A sum of squares for three coupled anharmonic coordinates

(a) A particle in three dimensions has H = −∇² + V with V = x⁴/2 + 2x²z² + 9y⁴ + y²z² + z⁴ − y² + z²/4 (ħ²/2m = 1). E₀ is its lowest energy. Enclose E₀ between a sum of squares and a Gaussian.
(b) As in (a), with V = x⁴/2 + 2x²z² + 9y⁴ + 2y²z² + z⁴ − y² + z²/4.
(c) As in (a), with V = x⁴/2 + 2x²z² + 9y⁴ + 9y²z² + z⁴ − y² + z²/4.

Bounds are rounded outwards (lower ones down, upper ones up). Gaps and percentages come from the rounded numbers as printed.

(a) For any real vector field W, H = ΣAᵢ†Aᵢ + U with Aᵢ = ∂ᵢ + Wᵢ and U = V + div W − |W|². So E₀ ≥ min U.

W = (x, y, z) has div W = 3 and |W|² = x² + y² + z², so
  U = x⁴/2 + 2x²z² + 9y⁴ + y²z² + z⁴ − x² − 2y² − 3z²/4 + 3
    = (1/2)(x² + z² − 1)² + 9(y² − z²/18 − 1/9)² + (17/36)(z² + 5/34)² + x²z² + 2y²z² + 647/272
and E₀ ≥ 647/272 > 2.37.

W = (x, 5y/3, 4z/3) has div W = 4 and |W|² = x² + 25y²/9 + 16z²/9, so
  U = x⁴/2 + 2x²z² + 9y⁴ + y²z² + z⁴ − x² − 34y²/9 − 55z²/36 + 4
    = (1/2)(x² + z² − 1)² + 9(y² + z²/36 − 17/81)² + (71/144)(z² − 274/639)² + x²z² + y²z²/2 + 2567/852
and E₀ ≥ 2567/852 > 3.01.

Upper bound. Let ψ² be Gaussian with variances (α, β, δ) and mean 0, so that its kinetic energy is 1/(4α) + 1/(4β) + 1/(4δ). Here ⟨V⟩ = 3α²/2 + 2αδ + 27β² + βδ + 3δ² − β + δ/4. With α = 1/3, β = 1/6 and δ = 1/3, E₀ ≤ (3/4 + 3/2 + 3/4) + (1/6 + 2/9 + 3/4 + 1/18 + 1/3 − 1/6 + 1/12) = 40/9 < 4.45.

So 3.01 ≤ E₀ ≤ 4.45, a gap of 33% of the zero-point energy (4.36). Numerically (uncertified) E₀ ≈ 4.331. On the same scale the lower bounds 2.37 and 3.01 miss it by 45% and 30%, and the upper by 2.7%.

(b) W = (x, y, z) has div W = 3 and |W|² = x² + y² + z², so
  U = x⁴/2 + 2x²z² + 9y⁴ + 2y²z² + z⁴ − x² − 2y² − 3z²/4 + 3
    = (1/2)(x² + z² − 1)² + 9(y² − 1/9)² + (1/2)(z² + 1/4)² + x²z² + 2y²z² + 679/288
and E₀ ≥ 679/288 > 2.35.

W = (x, 2y, 3z/2) has div W = 9/2 and |W|² = x² + 4y² + 9z²/4, so
  U = x⁴/2 + 2x²z² + 9y⁴ + 2y²z² + z⁴ − x² − 5y² − 2z² + 9/2
    = (1/2)(x² + z² − 1)² + 9(y² + z²/9 − 5/18)² + (7/18)(z² − 4/7)² + x²z² + 89/28
and E₀ ≥ 89/28 > 3.17.

Upper bound. Here ⟨V⟩ = 3α²/2 + 2αδ + 27β² + 2βδ + 3δ² − β + δ/4. With α = 1/3, β = 1/6 and δ = 1/3, E₀ ≤ (3/4 + 3/2 + 3/4) + (1/6 + 2/9 + 3/4 + 1/9 + 1/3 − 1/6 + 1/12) = 9/2 = 4.5.

So 3.17 ≤ E₀ ≤ 4.50, a gap of 30% of the zero-point energy (4.41). Numerically (uncertified) E₀ ≈ 4.383. On the same scale the lower bounds 2.35 and 3.17 miss it by 46% and 28%, and the upper by 2.7%.

(c) W = (x, y, z) has div W = 3 and |W|² = x² + y² + z², so
  U = x⁴/2 + 2x²z² + 9y⁴ + 9y²z² + z⁴ − x² − 2y² − 3z²/4 + 3
    = (1/2)(x² − 1)² + 9(y² + 2z²/9 − 1/9)² + (5/9)(z² − 11/40)² + 2x²z² + 5y²z² + 751/320
and E₀ ≥ 751/320 > 2.34.

W = (x, 7y/3, 5z/3) has div W = 5 and |W|² = x² + 49y²/9 + 25z²/9, so
  U = x⁴/2 + 2x²z² + 9y⁴ + 9y²z² + z⁴ − x² − 58y²/9 − 91z²/36 + 5
    = (1/2)(x² + z²/2 − 1)² + 9(y² + 5z²/18 − 29/81)² + (13/72)(z² − 77/117)² + 3x²z²/2 + 4y²z² + 3059/936
and E₀ ≥ 3059/936 > 3.26.

Upper bound. Here ⟨V⟩ = 3α²/2 + 2αδ + 27β² + 9βδ + 3δ² − β + δ/4. With α = 1/3, β = 1/6 and δ = 1/4, E₀ ≤ (3/4 + 3/2 + 1) + (1/6 + 1/6 + 3/4 + 3/8 + 3/16 − 1/6 + 1/16) = 115/24 < 4.80.

So 3.26 ≤ E₀ ≤ 4.80, a gap of 33% of the zero-point energy (4.72). Numerically (uncertified) E₀ ≈ 4.690. On the same scale the lower bounds 2.34 and 3.26 miss it by 50% and 30%, and the upper by 2.3%.